Temple's bound for LiHeH⁵⁺ as a bent triatomic

Nuclei 1–3, of charges 3, 2, 1, are fixed in the xy plane with R₁₂ = 1.5, R₂₃ = 1.5 and an angle of 150° at 2, which the x axis bisects. An electron in ℝ³, at distances r₁, r₂, r₃ from them, has H = −½Δ − 3/r₁ − 2/r₂ − 1/r₃ in atomic units. We enclose its ground energy E from a trial function's mean ⟨H⟩ and variance σ².

Bounds are rounded outwards (lower ones down, upper ones up), and gaps come from the printed numbers. Each basis's ⟨H⟩ and Eckart's numerator are rounded up, and ρ and Eckart's denominator down.

The point group is Cs, and no two sites are equivalent. The distances, which the sums use unrounded, are
site | to 1 | to 2 | to 3 | others' charge/distance, summed | ⟨H⟩ in its 1s orbital
1 | 0 | 1.5 | 2.90 | 1.68 | −6.18
2 | 1.5 | 0 | 1.5 | 2.67 | −4.64
3 | 2.90 | 1.5 | 0 | 2.37 | −2.69

The ground state has no node, so the group leaves it unchanged, and all trial functions below are invariant too. If ρ is at most the next level of that symmetry, then ⟨(H−E)(H−ρ)⟩ ≥ 0, so E ≥ ⟨H⟩ − σ²/(ρ − ⟨H⟩) once ⟨H⟩ < ρ. Birman–Schwinger with N Sturmian shells on each of the 3 sites and a bounded tail certifies these floors under the first three such levels:
N | lowest | second | third | time
2 | −8.02 | −5.64 | −3.69 | 20 ms
4 | −6.75 | −4.71 | −2.81 | 20 ms
6 | −6.44 | −4.59 | −2.75 | 40 ms
8 | −6.34 | −4.55 | −2.74 | 0.1 s
12 | −6.27 | −4.52 | −2.74 | 1.1 s
13 | −6.260 | −4.517 | −2.732 | 2.0 s
So take ρ = −4.52.

As a first trial function u, add up
2e^(−0.8r₁²) + 10e^(−4r₁²) + 8e^(−25r₁²);
e^(−4r₂²).
With T = −½Δ and V = T − H, normalized u has ⟨T⟩ = 4.63, ⟨V⟩ = 10.76, ‖Tu‖² = 77.0, 2⟨Tu,Vu⟩ = 208.4 and ⟨V²⟩ = 189.6. So ⟨H⟩ is in [−6.13, −6.12] and σ² = ‖Hu‖² − ⟨H⟩² ≈ 77.0 − 208.4 + 189.6 − 37.6, from unrounded integrals, is at most 20.6, which gives E ≥ −6.13 − 20.6/1.6 ≥ −19.1.

Now give each site Gaussians with exponents 0.2×2.5ʲ, j = 0–31 for s, 1–10 for p, 1–6 for d and 2–4 for f, and keep their combinations of that symmetry; the interval integrals take 1.8 s. Temple uses the Ritz vector, and Lehmann's bound is Temple's maximized over the basis, which grows in j or in angular momentum, whichever gives the smaller σ². The split is the percentage of σ² within 0.04 of a site, from 0.04 to 0.4, and beyond 0.4 (uncertified).
basis | size | ⟨H⟩ | σ² ≤ | split | Temple | Lehmann | its gap/(−E)
s, j≤3 | 12 | −5.781 | 19.2 | 38/53/9 | −21.01 | −15.85 | 162%
s, j≤6 | 21 | −6.191 | 14.9 | 86/13/1 | −15.11 | −11.31 | 82%
s, j≤10 | 33 | −6.204 | 3.08 | 95/1/4 | −8.04 | −7.61 | 23%
s, j≤15 | 48 | −6.204 | 0.436 | 72/4/24 | −6.47 | −6.46 | 4.1%
s, j≤20 | 63 | −6.2041 | 0.156 | 21/12/67 | −6.297 | −6.266 | 0.99%
sp, j≤20 | 123 | −6.2264 | 0.0458 | 69/3/28 | −6.254 | −6.252 | 0.41%
sp, j≤25 | 138 | −6.22644 | 0.0178 | 19/8/73 | −6.2369 | −6.2338 | 0.12%
spd, j≤25 | 192 | −6.22753 | 0.00528 | 61/8/31 | −6.2307 | −6.2303 | 0.044%
spd, j≤31 | 210 | −6.227539 | 0.00236 | 14/18/68 | −6.22893 | −6.22853 | 0.016%
spdf, j≤31 | 246 | −6.227597 | 0.000752 | 35/18/47 | −6.22804 | −6.22793 | 0.0053%
In the last row Temple's bound is 0.000752/1.71 ≈ 0.00044 under ⟨H⟩, and beats the Sturmian floor −6.260.

Raising the top exponent from 1907 to 186265 divides σ² by 7.1 and lifts Temple's bound by 1.6, while the unrounded ⟨H⟩ moves by 6×10⁻⁵. A missing cusp costs variance in proportion to (charge × ψ)² at the site. The best ψ has |ψ| = 2.9 at {1}, |ψ| = 0.27 at {2} and |ψ| = 0.0063 at {3}, which, counting every site, predicts shares of 100%, <1% and <1%; within 0.04 of the sites, the row s, j≤10 has 100%, <1% and <1%. In the row s, j≤20, Lehmann's vector cuts Temple's error, measured from −6.227597, 1.8-fold although only 79% of it is the wanted state; 21% is the last row's second Ritz state, at −4.51.

Leaving out some of the 246 functions moves the two unrounded bounds as follows:
left out | ⟨H⟩ rises by | Lehmann falls by
j>10 | 5.8×10⁻⁵ | 1.1
exponents up to 0.5 | 0.0016 | 0.0038
p | 0.013 | 0.010
d | 0.00091 | 0.0032
f | 5.7×10⁻⁵ | 0.00061
those on {1} | 1.2 | 0.68
those on {2} | 0.0091 | 0.0041
those on {3} | 3.5×10⁻⁶ | 2.4×10⁻⁵

With ρ = −5.64 from N = 2, Temple's last gap would be 0.0013 in place of 0.00044. Lehmann's method with two levels under ρ = −2.74 gives E ≥ −6.22776. Its floor for the second level of this symmetry, with the second Ritz value, puts that level in [−4.50579, −4.50563], which is [1.72180, 1.72213] above E. By Eckart's inequality, at most (⟨H⟩ − E)/(ρ − E) ≤ 0.00017/1.70 ≤ 0.00010 of the last Ritz vector's squared norm lies outside the true state. Altogether −6.22776 ≤ E ≤ −6.227597.